Is there a gap in a qutrit chain with the moves 01 ↔ 02, 11 ↔ 12 and 21 ↔ 22?

Each site of an infinite chain has the states |0⟩, |1⟩, |2⟩, and H = Σhᵢ, where hᵢ acts on 2 consecutive sites as P₁ + P₂ + P₃ + (1/2)P₄, with orthogonal projectors on
P₁: 2|01⟩ + 3|02⟩
P₂: 3|11⟩ − |12⟩
P₃: |21⟩ − 3|22⟩
P₄: |10⟩
Bound Δ, the infimum of the positive spectrum over all finite defects and domain walls between zero-energy states.

All bounds are rounded outwards (lower ones down, upper ones up). The percentage width comes from the printed bounds, as does the percentage after “at least”, which is rounded down.

The moves conserve the count N(1) + N(2). Up to period 3, the repeating pattern on which no term acts is 0.

Upper bounds. H maps a finite defect in such patterns only to other shapes and positions of it, and any positive level among these is at least Δ. A search of hundreds of defects for low levels gave these examples:
- …000 101 000…, …000 201 000…, …000 102 000… and …000 202 000… form a closed class, which stays in place. On it 26H = [[42,12,12,0], [12,39,0,12], [12,0,39,12], [0,12,12,36]]. Here the lowest level is (39 − 3√65)/26 ≤ 0.5698.
- …000 1 000… and …000 2 000… form a closed class, which stays in place. On it 26H = [[21,12], [12,18]]. Here the lowest level is (39 − 3√65)/52 ≤ 0.2849.
- …000 11 000…, …000 21 000…, …000 12 000… and …000 22 000… form a closed class, which stays in place. On it 130H = [[222,60,−39,0], [60,168,0,−39], [−39,0,53,60], [0,−39,60,207]]. Here the lowest level is at most 0.162940.

On 3 sites, h₁+h₂ splits the strings on which it acts into connected classes:
001 002 (and 1 more with this spectrum): [[4,6], [6,9]]/13, eigenvalues 0, 1
010 020: [[21,12], [12,18]]/26, characteristic polynomial 26x² − 39x + 9, eigenvalues (39 − 3√65)/52, (39 + 3√65)/52
011 012 021 022: [[157,−39,60,0], [−39,53,0,60], [60,0,103,−39], [0,60,−39,207]]/130, characteristic polynomial 4225x⁴ − 16900x³ + 21125x² − 8450x + 576, eigenvalues 0.0850, 0.596, 1.40, 1.91
100: 1/2
101 102: [[21,12], [12,31]]/26, eigenvalues 1/2, 3/2
110 120: [[14,−3], [−3,1]]/10, characteristic polynomial 20x² − 30x + 1, eigenvalues (15 − √205)/20, (15 + √205)/20
111 112 121 122 (and 1 more with this spectrum): [[18,−3,−3,0], [−3,10,0,−3], [−3,0,2,−3], [0,−3,−3,10]]/10, characteristic polynomial 625x⁴ − 2500x³ + 3125x² − 1250x + 36, eigenvalues 0.0312, 0.752, 1.25, 1.97
210 220: [[6,−3], [−3,9]]/10, characteristic polynomial 20x² − 30x + 9, eigenvalues (15 − 3√5)/20, (15 + 3√5)/20

Lower bounds. Let εₘ be the least nonzero level of m consecutive terms with open ends. Terms more than 1 apart commute, so their products are ≥ 0, and ‖h‖ ≤ 1. Squaring the block and adding its translates, as Knabe did, then gives Δ ≥ (mεₘ − 1)/(m − 1), which no length below makes positive. More flexibly, a semidefinite program makes Σᵢⱼhᵢhⱼ/(m − |i − j|) − γΣhᵢ/m + Y⊗1 − 1⊗Y ≥ 0 on the block, where Y acts on the excited states of m − 1 terms, within each class of strings that they connect. Over all translates Y cancels and only distant products are missing, so H² ≥ γH and Δ ≥ γ.
m | largest matrix | εₘ ≥ | in the class of | unknowns in Y | γ | seconds
2 | 4 | 0.0311 | 111 | 4 | fails (≈ −0.94) | 0.02
3 | 8 | 0.0341 | 1100 | 45 | 0.162939 | 0.1
4 | 16 | 0.0341 | 11000 | – | not run | 0.04
5 | 32 | 0.0341 | 110000 | – | not run | 0.1
6 | 64 | 0.0341 | 1100000 | – | not run | 0.3
7 | 128 | 0.0341 | 11000000 | – | not run | 0.6

What mattered at m = 3. Each version of that inequality is limited by a worst block state (uncertified), whose products at distance 0, 1, … add up to about the best γ, in units of its energy. With Y = 0 it has 25, 50, 25% of its energy on successive terms (averaged over degenerate states), whereas Y forces equal shares.
version | % of its energy in the leading parts of h | products by distance | γ
Y = 0 | P₂: 50, P₃: 50 | 1.000, −1.397, ≈0 | none
no products beyond distance 1 | P₂: 50, P₃: 50 | 1.0000, −0.9087 | 0.0913
full | P₃: 40, P₁: 31, P₄: 26, P₂: 3 | 0.870, −0.710, 0.003 | 0.162939

So 0.162939 ≤ Δ ≤ 0.162940, a width of under 0.001% of the upper bound. The level ε₇ ≤ 0.0342, with 33, 67, ≈0, ≈0, ≈0, ≈0, ≈0% of its energy on successive terms (averaged over its degenerate states), lies at least 79% below Δ: the ends put it inside the bulk gap.